Size consistency of a 2-RDM bound: 5 electrons in 4 orbitals of the radical cation of hydroxylamine, far from 4 electrons in 4 orbitals of the triplet [N]C(=N)OO with its O4–O5 bond stretched to 1.60 Å

A. H₃NO⁺, the radical cation of hydroxylamine (SMILES NO). Bond lengths in Å: N–O 1.30; O–H5 0.99. We keep 5 electrons in 4 localized ROHF/6-31G orbitals of the doublet, and freeze the other 12. Filled in the mean field: 1 = σ(O–H5), 2 = π(N–O). Half filled: 3 = π*(N–O). Empty: 4 = σ*(O–H5).

B. The triplet CH₂N₂O₂ (SMILES [N]C(=N)OO, with its heavy atoms numbered from the left), with its O4–O5 bond stretched from 1.40 to 1.60 Å. It lies in the xy plane. We keep 4 electrons in 4 localized ROHF/6-31G orbitals of the triplet, and freeze the other 34. Filled in the mean field: 5 = σ(O4–O5). Half filled: 6 = pz(N1) − pz(N3), 7 = p(N1). Empty: 8 = σ*(O4–O5).

H = Σ h_pq E_pq + ½ Σ (pq|rs)(E_pq E_rs − δ_qr E_ps), where E_pq = a_p†a_q + b_p†b_q, and a and b annihilate up and down electrons. Our bounds are for this finite model, defined by these rounded integrals, with h_pq = h_qp, (pq|rs) = (qp|rs) = (rs|pq) and all others zero. All energies are in millihartree.
h11 = −3745, h22 = −3108, h33 = −2431, h44 = −2292, h55 = −1805, h66 = −1439, h77 = −1487, h88 = −1257, h14 = −436, h23 = 324, h57 = −18, h58 = −115, h78 = 3
(11|11) = 868, (11|22) = 592, (11|33) = 406, (11|44) = 698, (22|22) = 633, (22|33) = 497, (22|44) = 475, (33|33) = 605, (33|44) = 339, (44|44) = 672, (55|55) = 649, (55|66) = 197, (55|77) = 200, (55|88) = 627, (66|66) = 559, (66|77) = 546, (66|88) = 187, (77|77) = 661, (77|88) = 191, (88|88) = 671
(12|12) = 53, (13|13) = 19, (14|14) = 172, (23|23) = 147, (24|24) = 17, (34|34) = 7, (57|57) = 3, (58|58) = 220, (67|67) = 28, (78|78) = 4
(11|14) = 112, (11|23) = −157, (22|14) = 139, (22|23) = −112, (33|14) = 74, (33|23) = 72, (44|23) = −115, (55|57) = −22, (55|58) = 49, (55|78) = 12, (66|57) = 18, (66|58) = 30, (66|78) = −22, (77|57) = 23, (77|58) = 35, (77|78) = −29, (88|57) = −26, (88|58) = −27, (88|78) = 18
(12|13) = −31, (12|24) = 24, (12|34) = −16, (13|24) = −14, (13|34) = 9, (14|23) = −57, (24|34) = −10, (56|67) = 1, (57|58) = 8, (57|78) = −2, (58|78) = −18, (67|68) = −2

A and B are so far apart that they don't interact, but we treat them as one system, so N = 9. Does the error of a lower bound add over the two, and how cheaply can we bound the energy E of the lowest doublet to within 0.1, using no density matrix that covers a whole molecule? The variational 2-RDM (two-electron reduced density matrix) lower bound, or bootstrap, is a semidefinite program. Its unknowns are the one- and two-body moments (expectation values), and it minimizes ⟨H⟩ under conditions that the true state meets. The moments that it finds, the minimizer, need not be those of any state. They can be taken real, and averaged over spin rotations, the changes of orbitals' signs that leave H unchanged and a common phase of A's orbitals. For an open shell, averaging over rotations makes the program smaller but the bound weaker. We start with the sum rules ⟨N⟩ = 9, ⟨E_pq N⟩ = 9⟨E_pq⟩ and ⟨S²⟩ = ¾, and with ⟨O†O⟩ ≥ 0 for every O that removes two electrons (the P condition), adds two (Q) or moves one (G). At each step we try further conditions, going on to larger ones, up to a limit, if none gains much. We shortlist them by their results, and from that list keep the cheapest that meets the target, or else the cheapest that gains at least two thirds as much as the best.

For orbital 1, say, α1 = a1†a1, β1 = b1†b1, α1′ = 1 − α1, n1 = E11, m1 = 2 − n1, q1 = n1 − 1, S1 is its spin, and z1, s1 and d1 project on zero, single and double occupation. A configuration lists the number of electrons in each orbital. The upper bound comes from a trial state, here the lowest doublet eigenvector, at −15373.308. Its main configurations, with their weights rounded down, are 22102110 95.2%, 22100112 3.7%, 02122110 0.56%, 11212110 0.19%, 22101111 0.07%, 22101102 0.04%. Numbers are computed in floating point unless they are called proved. Proved bounds are rounded outwards. Unproved energies and gains can be off by 1 in their last digit, as we round them so that they add up. Working uses the printed numbers, an expectation value given without working uses the unrounded moments, and a 0 may be a small number rounded.

The best way to share the electrons is A with 5 electrons and spin ½, at −10750.8762, and B with 4 electrons and spin 1, at −4622.4314. On each alone, P, Q and G leave gaps of 0.511 and 0.049, which add up to 0.560. H has no terms that link A and B, so equally good minimizers can differ in the moments that do, and a difference or violation there may cost no energy.

Step 1. P, Q and G give −15374.044, which leaves a gap of 0.736. We show a few of the moments, rounded, in units of 10⁻⁴. We mostly pick ones that differ a lot from the trial state's, or that a test below depends on.
moment | meaning | trial state | minimizer
z1 | σ(O–H5) of A empty | 60 | 62
z5 | σ(O4–O5) of B empty | 384 | 386
S1·S3 | spin correlation of σ(O–H5) of A and π*(N–O) of A | 0 | 23
S3·S6 | spin correlation of π*(N–O) of A and orbital 6 | −4989 | −7472
S3·S7 | spin correlation of π*(N–O) of A and p(N1) of B | −4985 | −2327
S5·S7 | spin correlation of σ(O4–O5) of B and p(N1) of B | −2 | −104
E31E42 | electrons from σ(O–H5) of A to π*(N–O) of A and from π(N–O) of A to σ*(O–H5) of A | −143 | −43
Against the trial state, the minimizer changes the terms of H that move no electrons by +1.00. Among the others, it saves most on moving two electrons from σ(O–H5) of A and π(N–O) of A to π*(N–O) of A and σ*(O–H5) of A (−0.46), then a pair from σ(O–H5) of A to σ*(O–H5) of A (−0.37), then an electron from σ(O–H5) of A to σ*(O–H5) of A (−0.32).

From the trial state to the minimizer, A's mean number of electrons goes 5.0000 → 5.0005, its variance 0.0000 → 0.0003 and its squared spin 0.7500 → 0.7510. A's energy changes by −0.799, and B's by +0.063.

To find the numbered tests, we scan thousands of simple inequalities at the minimizer, and pick a few that it breaks, favouring short ones with a large estimated gain.

(1) X = β5′ + α7 − α5′ takes integer values, so X(X − 1) ≥ 0.
⟨½X(X − 1)⟩ = ⟨α5′ − α5′β5′ − α5′α7 + β5′α7⟩ = 391 − 386 − 229 + 159 = −65, which is impossible. The trial state gives 5.5.

(2) The spin of π*(N–O) of A can couple to σ(O–H5) of A only while that holds one electron, and S1·S3 is −¾ in a singlet and ¼ in a triplet. So S1·S3 ≤ ¼ s1.
⟨¼ s1 − S1·S3⟩ = ¼(22) − 23 = −17.5, which is impossible. The trial state gives 5.2. Mixing in 17.5/22.7 ≈ 77% of the trial state would repair it, so alone it can close at most that much of the gap.

Erdahl's T1 condition is ⟨O†O + OO†⟩ ≥ 0 for any sum O of products of three annihilators. The three-body terms cancel. T2 is like T1, but for products of a creator followed by two annihilators. Braces limit O to some orbitals. Three sets in braces give the orbitals for each of O's three factors. Doublet or quartet limits O to that spin. We can ask that a few orbitals have a positive reduced density matrix, with only the electron numbers and spins that the other orbitals can complete. Its higher moments are new unknowns, shared with any other condition on those orbitals. A triangle inequality says that the probabilities of an occupation pattern on three spin orbitals and of its opposite have a nonnegative sum. The Brillouin conditions are ⟨[H, E_pq]⟩ = 0, which holds in any eigenstate.
A condition's cost is its number of Lagrange multipliers: one for an equation or inequality, and r(r + 1)/2 for each spin block with r rows, which makes 6304 for P, Q and G. Its least eigenvalue is that of its matrix at the current minimizer, in the moments' units, with a row for each distinct product of operators. Its gain is the rise in the bound when we add it and solve again. A density matrix has a row for each allowed state. Higher moments are chosen to make the least eigenvalue as large as possible, even where kept conditions share them.
We usually include T1 or T2 on one whole molecule, drawn at random. To search for good orbitals for another condition, we estimate the gains of many choices, solve with up to three of the most promising, and list the best. Other candidates may just take the orbitals of a numbered test. In all we solve with 16 conditions, and list 12.
condition | cost | least eigenvalue | gain
(2) alone | 1 | – | 0.060
(1) alone | 1 | – | 0.030
density matrix of {5,7} | 15 | −16 | 0.034
Brillouin conditions | 28 | – | 0.000
doublet T2 on {1,4}†{3}{1,4} | 36 | −27 | 0.088
(2) for every choice of orbitals | 56 | – | 0.075
quartet T2 on {5,6,8}†{7,8}{4,5,8} | 120 | −66 | 0.059
quartet T1 on {1,2,4,5,7,8} | 210 | −53 | 0.072
T1 on {5,6,7,8} | 220 | −53 | 0.103
T1 on {1,2,3,4} | 220 | −20 | 0.253
quartet T2 on {1,2,3,4} | 300 | −6.2 | 0.351
all triangle inequalities | 1120 | −64 | 0.107
Nothing comes from the Brillouin conditions, since P, Q and G are the same in any orbitals, so that no rotation of the minimizer can lower its energy. We keep T1 on {1,2,3,4}, and the gap falls to 0.483.

Step 2.
moment | meaning | trial state | minimizer
S3·S6 | spin correlation of π*(N–O) of A and orbital 6 | −4989 | −7445
S3·S7 | spin correlation of π*(N–O) of A and p(N1) of B | −4985 | −2280
S5·S7 | spin correlation of σ(O4–O5) of B and p(N1) of B | −2 | −99
S7·S8 | spin correlation of p(N1) of B and σ*(O4–O5) of B | 1 | −60
E31E42 | electrons from σ(O–H5) of A to π*(N–O) of A and from π(N–O) of A to σ*(O–H5) of A | −143 | −63

A's mean number of electrons goes 5.0000 → 5.0014, its variance 0.0000 → 0.0002 and its squared spin 0.7500 → 0.7479. A's energy changes by −0.799, and B's by +0.316.

(3) Let T = S5 + S7 + S8, the spin of σ(O4–O5) of B, p(N1) of B and σ*(O4–O5) of B, and X = s7 − s5 − s8. If just 7 is singly occupied, X = 1 and a spin is left over, so T² ≥ ¾. Otherwise X ≤ 0. So T² ≥ ¾X.
⟨T² − ¾X⟩ = ⟨(3/2) s5 + (3/2) s8 + 2 S5·S7 + 2 S5·S8 + 2 S7·S8⟩ = (3/2)(11) + (3/2)(10) + 2(−99) + 2(−6) + 2(−60) = −298.5, which is impossible. The trial state gives 21.7.

(4) The spin of p(N1) of B can couple to σ*(O4–O5) of B only while that holds one electron. So S7·S8 ≥ −¾ s8.
⟨¾ s8 + S7·S8⟩ = ¾(10) + (−60) = −52.5, which is impossible. The trial state gives 8.3.

We solve with 12 conditions, and list 9.
condition | cost | least eigenvalue | gain
(4) alone | 1 | – | 0.012
(4) for every choice of orbitals | 56 | – | 0.046
density matrix of {5,7,8} | 105 | −4.0 | 0.082
quartet T1 on {1,4,5,6,7,8} | 210 | −54 | 0.052
T1 on {5,6,7,8} | 220 | −54 | 0.109
quartet T2 on {1,2,3,4} | 300 | −2.5 | 0.190
density matrices of {2,5,7}, {5,6,7} and {5,7,8} | 315 | −5.7 | 0.109
quartet T2 on {5,6,7}†{4,6,7,8}{5,6,7,8} | 465 | −63 | 0.052
T2 on {6,7}†{5,6,8}{5,6,7,8} | 543 | −49 | 0.063
We keep quartet T2 on {1,2,3,4}, and the gap falls to 0.293.

Step 3.
moment | meaning | trial state | minimizer
m5q6 | holes in σ(O4–O5) of B times excess electrons in orbital 6 | 0 | 36
S3·S6 | spin correlation of π*(N–O) of A and orbital 6 | −4989 | −6390
S3·S7 | spin correlation of π*(N–O) of A and p(N1) of B | −4985 | −3374
S5·S7 | spin correlation of σ(O4–O5) of B and p(N1) of B | −2 | −97
E41² | a pair from σ(O–H5) of A to σ*(O–H5) of A | −1533 | −1547

A's mean number of electrons goes 5.0000 → 5.0010, its variance 0.0000 → 0.0003 and its squared spin 0.7500 → 0.7491. A's energy changes by −0.494, and B's by +0.201.

(5) X = m5 − q6 − q7 − n8, or 4 less the electrons in molecule B, takes integer values, so X² ≥ X.
⟨X⟩ = ⟨m5 − q6 − q7 − n8⟩ = 783 − (−4) − (−11) − 787 = 11
⟨X²⟩ = ⟨2 + m5 + n8 + 2 z5 − s6 − s7 + 2 d8 − 2 m5q6 − 2 m5q7 − 2 m5n8 + 2 q6q7 + 2 q6n8 + 2 q7n8⟩ = 20000 + 783 + 787 + 2(386) − 9996 − 9982 + 2(389) − 2(36) − 2(−14) − 2(1556) + 2(−5) + 2(39) + 2(−25) = 4
⟨½X(X − 1)⟩ = ½(4) − ½(11) = −3.5, which is impossible. The trial state gives 0.

(6) The spin of σ(O4–O5) of B can't pair fully with σ(O–H5) of A and p(N1) of B at once. They have spin j ≤ 1, and its product with a spin ½ is at least −(j + 1)/2. So S5·(S1 + S7) ≥ −s5.
⟨s5 + S1·S5 + S5·S7⟩ = 11 + 0 + (−97) = −86, which is impossible. The trial state gives 11.5.

We solve with 14 conditions, and list 10.
condition | cost | least eigenvalue | gain
(5) alone | 1 | – | 0.055
(6) alone | 1 | – | 0.026
(6) for every choice of orbitals | 168 | – | 0.049
doublet T2 on {3,5,6,8}†{8}{5,7,8} | 210 | −86 | 0.020
T1 on {5,6,7,8} | 220 | −54 | 0.123
T1 on {3,5,7,8} | 220 | −86 | 0.080
T2 on {5,6,8}†{5,7}{5,8} | 276 | −61 | 0.072
quartet T2 on {1,5,7,8} | 300 | −62 | 0.066
quartet T2 on {5,6,8}†{1,5,7,8}{4,5,7,8} | 465 | −61 | 0.060
T2 on {5,6,7,8} | 2380 | −62 | 0.133
We keep T1 on {5,6,7,8}, and the gap falls to 0.170.

Step 4. The unit is now 10⁻⁵.
moment | meaning | trial state | minimizer
q6 | excess electrons in orbital 6 | 0 | −49
q6q7 | excess electrons in orbital 6 times excess electrons in p(N1) of B | 0 | −32
S1·S6 | spin correlation of σ(O–H5) of A and orbital 6 | 15 | −287
S1·S7 | spin correlation of σ(O–H5) of A and p(N1) of B | 15 | −292
E41² | a pair from σ(O–H5) of A to σ*(O–H5) of A | −15331 | −15465
Against the trial state, the minimizer changes the terms of H that move no electrons by +0.243. Among the others, it saves most on moving a pair from σ(O–H5) of A to σ*(O–H5) of A (−0.230).

A's mean number of electrons goes 5.0000 → 5.0007, its variance 0.0000 → 0.0002 and its squared spin 0.7500 → 0.7494. A's energy changes by −0.4011, and B's by +0.2315.

(7) X = −q6 − q7, or 2 less the electrons in orbital 6 and p(N1) of B, takes integer values, so X² ≥ X.
⟨X⟩ = ⟨−q6 − q7⟩ = −(−49) − (−55) = 104
⟨X²⟩ = ⟨2 − s6 − s7 + 2 q6q7⟩ = 200000 − 99951 − 99912 + 2(−32) = 73
⟨½X(X − 1)⟩ = ½(73) − ½(104) = −15.5, which is impossible. The trial state gives 17.6.

(8) This tests the amplitude for moving an electron from p(N1) of B to σ*(O4–O5) of B with the T2 operators u = b8†a6b6 and v = b7†a6b6, writing (u,v) for ⟨u†v + vu†⟩.
(u,u) = ⟨α6β6β8′ + α6′β6′β8⟩ = ⟨β8 + α6β6 − α6β8 − β6β8⟩ = 3921 + 0 − 1966 − 1955 = 0
(v,v) = ⟨α6β6β7′ + α6′β6′β7⟩ = ⟨β7 + α6β6 − α6β7 − β6β7⟩ = 49972 + 0 − 16647 − 33285 = 40
(u,v) = ⟨b8†b7 − b8†b7α6 − b8†b7β6⟩ = 219 − 120 − 120 = −21
For O = 2u + v, (O,O) = 4(0) + 40 + 4(−21) = −44, which is impossible. The trial state gives 0.

T2′ extends T2 by letting each of its two squares add its own single annihilators, on any of the same orbitals, to O.
We solve with 20 conditions, and list 12. From a long list like this one we also drop some at random, but never the best of all.
condition | cost | least eigenvalue | gain
(8) with any coefficients | 3 | −9.1 | 0.002
density matrix of {6,7} | 15 | −2.0 | 0.006
(7) for every choice of orbitals | 28 | – | 0.006
quartet T2 on {5,7,8} | 45 | −1.5 | 0.002
quartet T2 on {1,4,7,8}†{1,6}{4,6} | 78 | −175 | 0.000
doublet T2 on {2,3,4}†{1,4}{1,4} | 78 | −2.5 | 0.001
T1 on {1,4,6,7} | 220 | −174 | 0.000
T2 on {6,7,8} | 423 | −9.1 | 0.002
T2′ on {1,3,4} | 606 | −33 | 0.028
T1 on {1,4,5,7,8} | 875 | −175 | 0.000
T2′ on {1,2,3,4}†{1,4}{1,2,3,4} | 1806 | −66 | 0.154
T2 on {5,6,7,8} | 2380 | −16 | 0.013
The last addition has cut the gain of T2 on {5,6,7,8} from 0.133 to 0.013. We keep T2′ on {1,2,3,4}†{1,4}{1,2,3,4}, and the gap falls to 0.016.

In place of our additions, the density matrices of {1,2,3,4} and {5,6,7,8} would treat each molecule exactly, cost 1888 and leave 0.000. Since H conserves A's number of electrons, we could also fix it with further sum rules, and take the least of the bounds for all possible numbers. For those nearest the trial state's, P, Q and G alone then give −14621.384 for 4, −15373.905 for 5 and −15038.855 for 6.

Our four additions cost 2546, and meet the target. Leaving out each addition in turn would lose 0.003, 0.001, 0.099 and 0.154. So quartet T2 on {1,2,3,4}, the costliest that the target can spare, could now be dropped, which would save 300 and leave a gap of 0.017. For comparison, P, Q and G would leave 0.372 with all of T1 at a cost of 15792, or 0.001 with all of T2′ at a cost of 164856.

For the member of the multiplet with Sz = S, which S₊ annihilates, instead of the average over rotations, P, Q and G alone would cost 18200 and leave an energy gap of 0.649.

For the conditions that we kept, the Lagrange multipliers write H as a constant plus terms with nonnegative expectation values (a sum-of-squares certificate, too long to print). Rounding them and the trial state, checking in exact arithmetic and rounding the result outwards proves −15373.324 ≤ E ≤ −15373.307.
Evaluating the certificate in the trial state shows where the remaining gap is, rounded so as to add up: 0.001 in Q, 0.010 in G and 0.005 in T2′ on {1,2,3,4}†{1,4}{1,2,3,4}. The other conditions have under 0.001 each.